CH⁶⁺ at a bond length of 1: bounding the mean inverse distance from the nucleus of charge 1 from both sides by a moment bootstrap

An electron moves around two fixed nuclei on the z axis: A, of charge 6, at z = −0.5, and B, of charge 1, at z = 0.5. Its distances are a from A and b from B. E is the ground-state energy. In atomic units, without the constant Coulomb energy between A and B,
  H = −∇²/2 + V, with V = −6/a − 1/b.
Take it as known from a trial state that E ≤ −19.0019. The trial state's other means are not bounds, however. The task is to bound the mean inverse distance from the nucleus of charge 1 in the exact state, without a basis set.

The configurations are |a − b| ≤ 1 ≤ a + b. Let c = (a² + b² − 1)/(2ab), the cosine of the angle between the directions to A and B. The lowest state is unique and has no nodes, so it is a function of a and b. With Δ = ∇²,
  |∇a|² = 1, |∇b|² = 1, ∇a·∇b = c, Δa = 2/a, Δb = 2/b.
The quantity to bound is the mean of O = 1/b. In the trial state, which comes from a large variational calculation, this mean is about 1.004 (computed).

Let ψ be the lowest state, ⟨X⟩ the mean of X with weight |ψ|², and g = ∇ ln ψ. For any function f, ⟨f(H − E)⟩ = 0, which after integrating by parts reads
  ⟨f|g|²/2 + f(V − E) − Δf/4⟩ = 0.
For any vector field Y, integrating by parts gives
  ⟨Y·g + div Y/2⟩ = 0,
where div(h∇v) = ∇h·∇v + hΔv. Here Y and ∇f must stay bounded near the charges, have no jumps, and grow at most like a power, so that no boundary term is left. The bootstrap keeps a few of these identities, forgets that they come from a wave function, and allows any probability distribution of the configuration and of g that satisfies them. The bound is the most extreme mean of any allowed distribution. An identity that this distribution already satisfies can't improve it alone. One that it violates may not either, if other distributions tie with it. To prove a bound, add the identities with multipliers, so that f and Y become sums. Completing the square in g gives
  ⟨f(V − E) − Δf/4 + div Y/2 − |Y|²/(2f)⟩ ≤ 0, provided that f ≥ 0.
As f ≥ 0, this stays true with E raised to −19.0019. Call the function in these brackets U. Then if O + U ≥ C everywhere, ⟨O⟩ ≥ C, and if O − U ≤ C everywhere, ⟨O⟩ ≤ C. “Proved” means that this was verified rigorously for all configurations by Bernstein subdivision. Proved bounds are rounded outwards. Limits are for ε → 0⁺, and a vanishing probability can still add to a mean that is large there. The distributions are rounded, so they meet even the kept identities only to within about 3% of their terms.

Each round scans a list of 26 simple identities (27 for the upper bound) for single additions, taking each f with its matching Y. It also looks for groups, by adding all the identities up to some degree and, if they gain, dropping the least useful in turn. It sets aside additions that gain too little, are numerically doubtful, or would bring more than 6 new identities or 14 in all. Of the rest it keeps the one with the largest estimate of ln(old gap/new gap)/(n + 1), even if another has a better bound. Here n is the number of identities added, and the gap is to the trial state's mean of O. Any other additions shown are picked afterwards, and only if their bounds are worse and don't nearly tie. The tests on the distributions also come afterwards, and play no part in the choice.

First the lower bound. Start with (1), (2) and (3):
  (1) f = 1: ⟨|g|²⟩/2 − 6⟨1/a⟩ − ⟨1/b⟩ − E = 0.
  (2) Y = ∇a: ⟨∇a·g⟩ + ⟨1/a⟩ = 0.
  (3) Y = ∇b: ⟨∇b·g⟩ + ⟨1/b⟩ = 0.
With f = 1 and Y = 6∇a, ⟨O⟩ ≥ 1.0019 is proved.
The allowed distribution with the smallest ⟨O⟩ is about this one (computed), which no wave function has:
  probability 0.334 at a = 0.3, b = 1.1 (on the side of A), with g = −6∇a
  probability 0.34 at a = 0.2, b = 1.2 (on the axis, on the side of A), with g = −6∇a
  probability 0.32 at a = 0.1, b = 0.9 (between A and B, on the side of A), with g = −6∇a
  probability 0.006 at a = 0.9, b = 0.1 (between A and B, on the side of B), with g = −6∇a

Round 1. Some of the candidate identities, tested on this distribution with E = −19.0019:
  (4) f = b: ⟨b|g|²⟩/2 − ⟨1/b⟩/2 − 1 − 6⟨b/a⟩ − E⟨b⟩ = 0.
    Here the left side is 19.2 − 0.5 − 1.0 − 36.9 + 20.2 ≈ 1.0.
  (5) Y = b∇a: ⟨b∇a·g⟩ + ⟨b/a⟩ + ⟨c⟩/2 = 0.
    Here the left side is −6.38 + 6.15 + 0.08 ≈ −0.15.
  (6) Y = a∇a: ⟨a∇a·g⟩ + 3/2 = 0.
    Here the left side is −1.23 + 1.50 ≈ 0.27.
  (7) f = a: ⟨a|g|²⟩/2 − ⟨1/a⟩/2 − 6 − ⟨a/b⟩ − E⟨a⟩ = 0.
    Here the left side is 3.70 − 3.01 − 6.00 − 0.24 + 3.91 ≈ −1.64.
  (8) Y = a∇b: ⟨a∇b·g⟩ + ⟨a/b⟩ + ⟨c⟩/2 = 0.
    Here the left side is −0.457 + 0.237 + 0.083 ≈ −0.137.
  (9) Y = b∇b: ⟨b∇b·g⟩ + 3/2 = 0.
    Here the left side is −1.72 + 1.50 ≈ −0.22.
Adding identities to those kept so far would give (computed):
  (6), (7) and (8): no gain (meaning under about 1% of what is left to gain)
  (4), (5), (6) and (9): ⟨O⟩ ≥ 1.00329
Keep (4), (5), (6) and (9). Leaving one of them out would give, for example (computed):
  (4), (5) and (6) alone: ⟨O⟩ ≥ 1.00278
  (4), (5) and (9) alone: ⟨O⟩ ≥ 1.00207
With f = 0.994296 + 0.1072b and Y = (5.949 − 0.0015a + 0.66b)∇a + (0.05636 + 0.0014b)∇b, ⟨O⟩ ≥ 1.00327 is proved.
The allowed distribution with the smallest ⟨O⟩ is about this one (computed), which no wave function has:
  probability 0.409 at a = 0.164, b = 0.947 (on the side of A), with g = −6∇a − 0.053∇b
  probability 0.37 at a = 0.21, b = 1.21 (on the axis, on the side of A), with g = −6∇a − 0.052∇b
  probability 0.17 at a = 0.0975, b = 0.9025 (between A and B, on the side of A), with g = −6∇a − 0.053∇b
  probability 0.051 at a = 1.7, b = 0.7 (on the axis, on the side of B), with g = −5.99∇a − 0.054∇b

Round 2. Some of the candidate identities, tested on this distribution with E = −19.0019:
  (10) f = b²: ⟨b²|g|²⟩/2 − 3/2 − 6⟨b²/a⟩ − ⟨b⟩ − E⟨b²⟩ = 0.
    Here the left side is 19.4 − 1.5 − 37.5 − 1.0 + 20.4 ≈ −0.2.
  (11) Y = b²∇b: ⟨b²∇b·g⟩ + 2⟨b⟩ = 0.
    Here the left side is −2.08 + 2.05 ≈ −0.03.
  (7) as above.
    Here the left side is 4.50 − 3.01 − 6.00 − 0.28 + 4.71 ≈ −0.08.
  (8) as above.
    Here the left side is −0.800 + 0.277 + 0.075 ≈ −0.448.
  (12) Y = b²∇a: ⟨b²∇a·g⟩ + ⟨b²/a⟩ + ⟨bc⟩ = 0.
    Here the left side is −6.45 + 6.25 + 0.23 ≈ 0.03.
Adding identities to those kept so far would give (computed):
  (7), (10) and (11): ⟨O⟩ ≥ 1.00352
  (8): ⟨O⟩ ≥ 1.00340
  (10), (11) and (12): ⟨O⟩ ≥ 1.00342
  (7) and (8): ⟨O⟩ ≥ 1.00342
Keep (7), (10) and (11). Leaving one of them out would give, for example (computed):
  (10) and (11) alone: ⟨O⟩ ≥ 1.00331
  (7) and (10) alone: ⟨O⟩ ≥ 1.00347
With f = 1.00897 − 0.006a + 0.11643b + 0.0001b² and Y = (6.03 − 0.0377a + 0.72b)∇a + (0.06146 + 0.00254b − 0.0006b²)∇b, ⟨O⟩ ≥ 1.00349 is proved.
One more round was tried, but did not end in a better proved bound.

Now the upper bound. Start with (1), (2) and (3).
With f = 0.3 and Y = 1.8∇a + 1.3∇b, ⟨O⟩ ≤ 10.4 is proved.
The allowed distribution with the largest ⟨O⟩ is about this one (computed), which no wave function has:
  probability 1 at a = 0.2, b = 1.2 (on the axis, on the side of A), with g = −6∇a − 4.33∇b
  probability 9.5ε at a = 1 + ε, b = ε (at B), with g = −6∇a − 4.33∇b
  probability 5.3ε at a = ε, b = 1 + ε (at A), with g = −6∇a − 4.33∇b

Round 1. Some of the candidate identities, tested on this distribution with E = −19.0019:
  (13) f = a³: ⟨a³|g|²⟩/2 − 3⟨a⟩ − ⟨a³/b⟩ − 6⟨a²⟩ − E⟨a³⟩ = 0.
    Here the left side is 0.43 − 0.60 − 9.51 − 0.24 + 0.15 ≈ −9.77.
  (14) Y = a³∇a: ⟨a³∇a·g⟩ + 5⟨a²⟩/2 = 0.
    Here the left side is −0.083 + 0.100 ≈ 0.017.
  (15) Y = a³∇b: ⟨a³∇b·g⟩ + ⟨a³/b⟩ + 3⟨a²c⟩/2 = 0.
    Here the left side is −0.08 + 9.51 + 0.06 ≈ 9.49.
  (10) as above.
    Here the left side is 76.8 − 1.5 − 75.0 − 1.2 + 27.4 ≈ 26.5.
  (12) as above.
    Here the left side is −14.9 + 12.5 + 1.2 ≈ −1.2.
  (11) as above.
    Here the left side is −14.9 + 2.4 ≈ −12.5.
  (4) as above.
    Here the left side is 64.0 − 5.2 − 1.0 − 67.8 + 22.8 ≈ 12.8.
  (5) as above.
    Here the left side is −12.4 + 11.3 + 0.5 ≈ −0.6.
  (9) as above.
    Here the left side is −12.4 + 1.5 ≈ −10.9.
Adding identities to those kept so far would give (computed):
  (13), (14) and (15): ⟨O⟩ ≤ 1.2
  (10), (11) and (12): ⟨O⟩ ≤ 2.8
  (4), (5) and (9): ⟨O⟩ ≤ 2.1
Keep (13), (14) and (15). Leaving one of them out would give, for example (computed):
  (13) and (14) alone: no gain
With f = 0.199 + 0.13a³ and Y = (1.2 − 0.5a³)∇a + (0.055 + 1.3a³)∇b, ⟨O⟩ ≤ 1.195 is proved.
The allowed distribution with the largest ⟨O⟩ is about this one (computed), which no wave function has:
  probability 0.5492 at a = 0.121, b = 1.121 (on the axis, on the side of A), with g = −6.02∇a − 0.29∇b
  probability 0.45 at a = 0.36, b = 0.64 (between A and B, on the side of A), with g = −5.74∇a − 0.56∇b
  probability 0.0008 at a = 2, b = 2.01 (on the side of A), with g = 2.3∇a − 8.44∇b
  probability 0.0042ε³ at a = 1/ε, b = 1/ε + 1 (far away, on the axis, on the side of A), with g = 3.85∇a − 10∇b

Round 2. Some of the candidate identities, tested on this distribution with E = −19.0019:
  (8) as above.
    Here the left side is 0.410 + 0.313 + 0.050 ≈ 0.773.
  (11) as above.
    Here the left side is −3.42 + 1.81 ≈ −1.61.
  (6) as above.
    Here the left side is −1.27 + 1.50 ≈ 0.23.
  (5) as above.
    Here the left side is −5.38 + 5.89 + 0.05 ≈ 0.56.
Adding identities to those kept so far would give (computed):
  (8): ⟨O⟩ ≤ 1.125
  (11): ⟨O⟩ ≤ 1.137
  (6): ⟨O⟩ ≤ 1.175
  (5) and (8): ⟨O⟩ ≤ 1.066
  (5): ⟨O⟩ ≤ 1.151
Keep (5) and (8). With f = 0.3282 + 0.11a³ and Y = (2.3 − 0.33b − 0.4a³)∇a + (−0.03 + 0.5a + a³)∇b, ⟨O⟩ ≤ 1.07 is proved.
The allowed distribution with the largest ⟨O⟩ is about this one (computed), which no wave function has:
  probability 0.446 at a = 0.398, b = 1.243 (on the side of A), with g = −5.56∇a − 0.69∇b
  probability 0.36 at a = 0.25, b = 0.75 (between A and B, on the side of A), with g = −6.2∇a − 0.34∇b
  probability 0.19 at a = 0.055, b = 1.055 (on the axis, on the side of A), with g = −5.95∇a + 0.0071∇b
  probability 0.004 at a = 1.09, b = 0.09 (on the axis, on the side of B), with g = −3.72∇a − 3.85∇b

Round 3. Some of the candidate identities, tested on this distribution with E = −19.0019:
  (16) f = a²b: ⟨a²b|g|²⟩/2 − ⟨a²/b⟩/2 − 3⟨b⟩/2 − ⟨a²⟩ − 6⟨ab⟩ − ⟨ac⟩ − E⟨a²b⟩ = 0.
    Here the left side is 1.93 − 0.07 − 1.54 − 0.10 − 1.80 − 0.05 + 2.01 ≈ 0.38.
  (17) Y = a²b∇a: ⟨a²b∇a·g⟩ + 2⟨ab⟩ + ⟨a²c⟩/2 = 0.
    Here the left side is −0.637 + 0.599 + 0.017 ≈ −0.021.
  (18) Y = a²b∇b: ⟨a²b∇b·g⟩ + 3⟨a²⟩/2 + ⟨abc⟩ = 0.
    Here the left side is −0.316 + 0.148 + 0.101 ≈ −0.067.
  (9) as above.
    Here the left side is −2.19 + 1.50 ≈ −0.69.
  (6) as above.
    Here the left side is −1.70 + 1.50 ≈ −0.20.
  (12) as above.
    Here the left side is −6.61 + 6.39 + 0.32 ≈ 0.10.
Adding identities to those kept so far would give (computed):
  (9): ⟨O⟩ ≤ 1.061
  (6): ⟨O⟩ ≤ 1.063
  (12): no gain
  (16), (17) and (18): ⟨O⟩ ≤ 1.041
Keep (16), (17) and (18). Leaving one of them out would give, for example (computed):
  (16) and (17) alone: ⟨O⟩ ≤ 1.055
  (16) and (18) alone: ⟨O⟩ ≤ 1.061
With f = 0.45926 + 0.02a³ + 0.09a²b and Y = (2.96 − 0.2b − a³ + 0.8a²b)∇a + (−0.0158 + 0.5a + 1.05a³ − 0.3a²b)∇b, ⟨O⟩ ≤ 1.043 is proved.
The allowed distribution with the largest ⟨O⟩ is left out, because once rounded it would make an addition that gains look useless.

Round 4. Adding identities to those kept so far would give (computed):
  (4) and (9): ⟨O⟩ ≤ 1.030
  (6) and (7): ⟨O⟩ ≤ 1.039
  (6): ⟨O⟩ ≤ 1.039
Keep (4) and (9). Leaving one of them out would give, for example (computed):
  (9) alone: ⟨O⟩ ≤ 1.034
  (4) alone: ⟨O⟩ ≤ 1.039
With f = 0.39453 − 0.12b + 0.0084a³ + 0.128a²b and Y = (2.3746 − 0.72b − 1.1a³ + 1.2a²b)∇a + (−0.0219 + 0.3a − 0.025b + 1.13a³ − 0.4a²b)∇b, ⟨O⟩ ≤ 1.032 is proved.

Together, 1.00349 ≤ ⟨O⟩ ≤ 1.032.